Five neutrons in the 0h11/2 shell with a quadrupole force: bounds on the lowest I = 25/2 level

Five neutrons occupy one j = 11/2 orbit, a finite basis of 12 states. In MeV,
H = −n₀ − 0.76 n₂ − 0.27 n₄ + 0.26 n₆ + 0.51 n₈ + 0.05 n₁₀,
where n_J counts the pairs of angular momentum J = 0, 2, …, 10. The pair energies are those of a pure quadrupole–quadrupole attraction, rounded. Bound E, the lowest of the two levels with total spin I = 25/2.

Bounds are rounded outwards (lower ones down, upper ones up), and the certificate's collected terms down. Gaps and percentages come from the printed numbers.

⟨H⟩ depends only on the mean n_J ≥ 0, so minimizing it under any conditions that every state obeys bounds E from below. There are 5·4/2 = 10 pairs, so E ≥ 10·(−1) = −10. Written as a sum over pairs, I² fixes X = 6 n₂ + 20 n₄ + 42 n₆ + 72 n₈ + 110 n₁₀ at I(I + 1) + 5·3·j(j + 1) = 675/4 + 2145/4 = 705. These sum rules give −3.28, at n₀ = 79/22 and n₁₀ = 141/22.

The square of the rank-k multipole operator (k = 2, …, 11) can't be negative. Recoupled into pairs, it is G_k = 5 + 2 Σ R_k(J) n_J ≥ 0, with R_k(J) = −12{11/2 11/2 J; 11/2 11/2 k} (a 6j symbol). With v particles unpaired (the seniority), the quasi-spin Casimir gives n₀ = (5 − v)(9 − v)/24. Only v = 5 occurs here, so n₀ = 0.

Of these 11 inequalities the minimum violates six. Each step imposes the violated one that raises the bound most. Only the closest runners-up are named, and bounds come from the unrounded minima.
1. G₃ = 5 − (6006 n₀ + 3198 n₂ − 1058 n₄ − 2730 n₆ + 294 n₈ + 2574 n₁₀)/3003 is −7.68 there. Imposing G₃ ≥ 0 gives E ≥ −1.39, at n₂ ≈ 1.08, n₄ ≈ 3.14 and n₁₀ ≈ 5.78. In its place, n₀ ≤ 0 would give −2.58, G₅ (which was −6.4) would give −2.67 and G₁₁ (which was −2.2) would give −2.69.
2. G₄ = 5 + (6006 n₀ + 1614 n₂ − 2593 n₄ − 525 n₆ + 2373 n₈ − 2871 n₁₀)/3003 is −2.7 there. Imposing G₄ ≥ 0 gives E ≥ −1.02, at n₀ ≈ 1.114, n₄ ≈ 1.979, n₆ ≈ 1.388 and n₁₀ ≈ 5.519.
3. Imposing n₀ ≤ 0 gives E ≥ −0.99, at n₂ ≈ 2.06, n₄ ≈ 0.628, n₆ ≈ 1.83 and n₁₀ ≈ 5.48. In its place, G₅ (which was −0.30) would give −1.01.
Now all 11 hold. For a certificate, subtract the conditions with rounded multipliers, collect terms, and give all 10 pairs the lowest coefficient:
H ≥ H − 0.4043 G₃ − 0.1506 G₄ − 0.02738 (−n₀) − 0.009144 (X − 705)
≥ 3.6720 − 0.4653 n₀ − 0.4653 n₂ − 0.4653 n₄ − 0.4653 n₆ − 0.2278 n₈ − 0.4654 n₁₀
≥ 3.6720 − 10·0.4654 ≥ −0.99.
Leaving out one group at a time, the linear program falls to −2.58 without the odd-rank G_k, to −1.39 without the even-rank G_k and to −1.01 without seniority.

Trial states in this sector bound E from above. The best I = 25/2 vector in 7 determinants (10 ms), with n_J ≈ 0, 0.85, 1.11, 1.64, 2.51, 3.89, gives E ≤ 0.96. (A state of greatest G₂ does as well, to two decimals.) The best vector's excess of 1.95 MeV over −0.99 comes from the certificate's terms (multiplier times value in the unrounded state), led by 0.4043·2.40 for G₃ (50%), 0.2376·2.51 for n₈ (31%) and 0.1506·2.48 for G₄ (19%).

For O of the form a†a†a† (T1) or a†a†a (T2), the three-body terms of O†O + OO† ≥ 0 cancel, which leaves 28 matrix conditions on the n_J, of size ≤ 6. Step 3 violates 14, above all T2 at rank 5/2. That one implies 45 n₀ + 48 n₂ + 25 n₄ + 27 n₆ + 173 n₈ − 96 n₁₀ ≥ 0, where step 3 has −362, and this cut alone gives −0.36. With all 28, a minimum (uncertified) has n_J ≈ 0, 1.39, 1.06, 1.21, 1.92, 4.43.
conditions | E ≥ | gap | time
sum rules | −3.28 | 281% | <1 ms
linear program | −0.99 | 129% | 1 ms
+ T1 | −0.56 | 101% | 20 ms
+ T2 | 0.16 | 53% | 50 ms
Gaps to the upper bound are shares of the 1.51 MeV spread of the pair energies. So 0.16 ≤ E ≤ 0.96 MeV, with the lower bound from the T2 row, whose own certificate isn't printed.

Nearby spins have these numbers of levels, two lower bounds and upper bound.
I | levels | linear program | + T1, T2 | E ≤
17/2 | 4 | −1.80 | −0.76 | −0.08
19/2 | 4 | −1.63 | −0.56 | −0.22
21/2 | 3 | −1.44 | −0.34 | 0.31
23/2 | 3 | −1.23 | −0.10 | 0.16
25/2 | 2 | −0.99 | 0.16 | 0.96
27/2 | 2 | −0.74 | 0.45 | 0.65
29/2 | 1 | −0.41 | 0.75 | 1.87
31/2 | 1 | −0.06 | 1.07 | 1.26
A further trial vector, of unrestricted spin, puts the ground state at or below −1.11. Run on all 17 possible spins, listed or not, the linear program leaves I ≤ 23/2 for it, the least bound among the rest being −0.99 at I = 25/2. Adding T1 and T2 leaves I ≤ 11/2, the least bound among the rest being −1.09 at I = 13/2.